Slowest relaxation of exchange of quanta between equally spaced levels

N particles react by
A + C ⇌ 2B, k = 3 forward, 3 back
A + D ⇌ B + C, k = 2 forward, 3 back
A + E ⇌ B + D, k = 3 forward, 1 back
A + E ⇌ 2C, k = 6 forward, 3 back
B + D ⇌ 2C, k = 4 forward, 6 back
B + E ⇌ C + D, k = 3 forward, 1 back
C + E ⇌ 2D, k = 9 forward, 2 back
at rates k·nn′/N, or k·n(n − 1)/N for like reactants. Bound the master equation's least nonzero decay rate Δ, over all compositions, as N → ∞.

All bounds are rounded outwards (lower ones down, upper ones up). The percentage width comes from the printed bounds.

Write dp/dt = −Hp/N. Detailed balance holds at A:B:C:D:E = 2:2:2:3:1, so H is similar to a sum of positive terms hᵢⱼ, one for each pair of particles. It conserves n(B) + 2n(C) + 3n(D) + 4n(E). Two particles: H = [[3,−6], [−3,6]] on AC,BB; H = [[2,−3], [−2,3]] on AD,BC; H = [[9,−1,−6], [−3,5,−12], [−6,−4,18]] on AE,BD,CC; H = [[3,−1], [−3,1]] on BE,CD; H = [[9,−4], [−9,4]] on CE,DD; and H = 0 on any other pair. So a pair term has norm at most 22.783.

Upper bounds. The fractions obey a′ = −3ac − 2ad − 9ae + 3b² + 3bc + bd + 3c², b′ = 6ac + 2ad + 3ae − 6b² − 3bc − 5bd − 3be + 6c² + cd, c′ = −3ac + 2ad + 12ae + 3b² − 3bc + 8bd + 3be − 18c² − cd − 9ce + 2d², d′ = −2ad + 3ae + 3bc − 5bd + 3be + 6c² − cd + 18ce − 4d², e′ = −9ae + bd − 3be + 3c² + cd − 9ce + 2d². Near an equilibrium, linear observables are eigenfunctions up to an error of order 1/√N, so each nonzero eigenvalue x of the linearized dynamics is at least Δ. Among the species present, its matrix is minus the Jacobian. For absent species it is instead minus the rate matrix of one such particle in that background, which counts as lost when a reaction leaves two of them. A search for equilibria with low x gave these examples. By composition A:B:C:D:E,
1:0:0:0:0 has [[0,0,0,0,0], [0,0,0,0,0], [0,0,3,0,0], [0,0,0,2,0], [0,0,0,0,9]], x²(x − 2)(x − 3)(x − 9) = 0, so Δ ≤ 2.
0:0:0:0:1 has [[9,0,0,0,0], [0,3,0,0,0], [0,0,9,0,0], [0,0,0,0,0], [0,0,0,0,0]], x²(x − 3)(x − 9)² = 0, so Δ ≤ 3.
512:128:32:12:1 has [[129,−876,960,896,4608], [−219,1695,−3084,−416,−1152], [60,−771,3093,−2064,−6240], [21,−39,−774,1792,−2496], [9,−9,−195,−208,5280]]/685, so Δ ≤ 2.790.
2:2:2:3:1 has [[21,−21,−12,2,18], [−21,48,−33,4,0], [−12,−33,96,−30,−12], [3,6,−45,40,−48], [9,0,−6,−16,42]]/10, x²(1000x³ − 24700x² + 187860x − 451737) = 0, so Δ ≤ 5.410.
1:2:4:12:8 has [[108,−36,−27,0,9], [−72,120,−60,4,3], [−108,−120,237,−62,18], [0,24,−186,112,−81], [72,12,36,−54,51]]/27, x²(243x³ − 5652x² + 39487x − 85914) = 0, so Δ ≤ 4.680.

Lower bounds. H² sums products of pair terms that coincide (≥ 0), share one particle (T) or are disjoint (R ≥ 0). If T + tR ≥ κH for n particles and some fixed t, averaging over the n-subsets of N particles gives T + tR(n − 3)/(N − 3) ≥ κH(N − 2)/(n − 2). For large N the left side is at most H², so Δ ≥ κ/(n − 2). For n = 3, κ is the least generalized eigenvalue away from the zero mode. On the worst classes of connected states on which H acts:
AAC,ABB: H = [[6,−6], [−6,6]], T = [[18,−18], [−18,18]], κ = 3
AAD,ABC,BBB: H = [[4,−3,0], [−4,6,−18], [0,−3,18]], T = [[8,−15,54], [−20,60,−270], [12,−45,216]], κ² − 14κ + 15 = 0, κ = 7 − √34
AAE,ABD,ACC,BBC: H = [[18,−1,−6,0], [−6,7,−12,−6], [−12,−4,24,−6], [0,−2,−6,12]], T = [[162,−11,−90,42], [−66,29,−42,−12], [−180,−14,270,−138], [84,−4,−138,108]], 17κ³ − 409κ² + 2667κ − 4737 = 0, κ = 2.939
ABE,ACD,BBD,BCC: H = [[12,−1,−2,−6], [−3,6,−6,−6], [−3,−3,16,−12], [−6,−2,−8,24]], T = [[57,4,−22,−36], [12,28,−24,−60], [−33,−12,170,−186], [−36,−20,−124,282]], 68κ³ − 1571κ² + 10414κ − 19396 = 0, κ = 3.172
ACE,ADD,BBE,BCD,CCC: H = [[21,−4,−6,−1,−18], [−9,8,0,−3,0], [−3,0,12,−1,0], [−3,−4,−6,9,−36], [−6,0,0,−4,54]], T = [[342,−60,−138,50,−864], [−135,40,72,−27,270], [−69,16,90,−14,90], [150,−36,−84,151,−1440], [−288,40,60,−160,1944]], 52κ⁴ − 2961κ³ + 43632κ² − 212009κ + 279168 = 0, κ = 2.099
ADE,BCE,BDD,CCD: H = [[11,−3,−2,−6], [−2,15,−4,−2], [−3,−9,14,−12], [−6,−3,−8,20]], T = [[39,−27,−10,−6], [−18,129,−44,−2], [−15,−99,130,−114], [−6,−3,−76,122]], 139κ³ − 2802κ² + 17249κ − 30498 = 0, κ = 3.053
AEE,BDE,CCE,CDD: H = [[18,−1,−6,0], [−6,8,−12,−2], [−12,−4,36,−4], [0,−3,−18,6]], T = [[162,−12,−162,26], [−72,36,−198,28], [−324,−66,846,−108], [234,42,−486,54]], 10κ³ − 295κ² + 1146κ + 4146 = 0, κ = −2.235
BEE,CDE,DDD: H = [[6,−1,0], [−6,10,−12], [0,−9,12]], T = [[18,−12,12], [−72,93,−108], [54,−81,96]], κ² − 11κ + 15 = 0, κ = (11 − √61)/2
That proves nothing.
For n = 4, t = 1, κ is the least generalized eigenvalue away from the zero mode. On the worst classes of connected states on which H acts:
AAAD,AABC,ABBB: H = [[6,−3,0], [−6,9,−18], [0,−6,18]], T + R = [[24,−30,54], [−60,138,−324], [36,−108,270]], κ² − 19κ + 42 = 0, κ = (19 − √193)/2
ADEE,BCEE,BDDE,CCDE,CDDD: H = [[20,−3,−2,−6,0], [−2,27,−4,−2,0], [−6,−18,17,−12,−3], [−12,−6,−8,38,−12], [0,0,−3,−18,15]], T + R = [[240,−54,−34,−168,78], [−36,546,−104,−62,36], [−102,−468,262,−276,60], [−336,−186,−184,1190,−456], [234,162,60,−684,282]], κ = 1.2845
AEEE,BDEE,CCEE,CDDE,DDDD: H = [[27,−1,−6,0,0], [−9,11,−12,−2,0], [−18,−4,54,−4,0], [0,−6,−36,15,−24], [0,0,0,−9,24]], T + R = [[486,−24,−324,26,0], [−216,90,−396,4,48], [−972,−132,2340,−216,96], [702,12,−1944,420,−624], [0,54,324,−234,480]], 13κ⁴ − 1058κ³ + 25680κ² − 199308κ + 110904 = 0, κ = 0.60199
So Δ ≥ 0.300.

Lower bounds on Δ as n grows. Knabe's version uses only the n-particle gap ε and the pair term's norm, and the other columns are κ/(n − 2):
n | largest matrix | gap ε of H ≥ | Knabe (ε − 22.783)/(n − 2) | t = 0 | t = 1 | t = 100 | seconds
3 | 5 | 6.384 | none | fails (≈ −2.2) | fails (≈ −2.2) | fails (≈ −2.2) | 0.04
4 | 8 | 7.883 | none | 0.0680 | 0.300 | 0.720 | 0.1
5 | 12 | 9.46 | none | 0.909 | 1.11 | 1.35 | 0.1
7 | 24 | 12.77 | none | 1.46 | 1.46 | 1.46 | 0.2
10 | 55 | 18 | none | 1.56 | 1.56 | 1.56 | 0.7
15 | 150 | 27.08 | 0.330 | 1.65 | 1.65 | 1.65 | 2

So 1.65 ≤ Δ ≤ 2, a width of 18% of the upper bound. A worst state (uncertified) at n = 15, t = 100 has mean composition 92:2:<1:6:≈0%, against 100:0:0:0:0% for the best equilibrium above.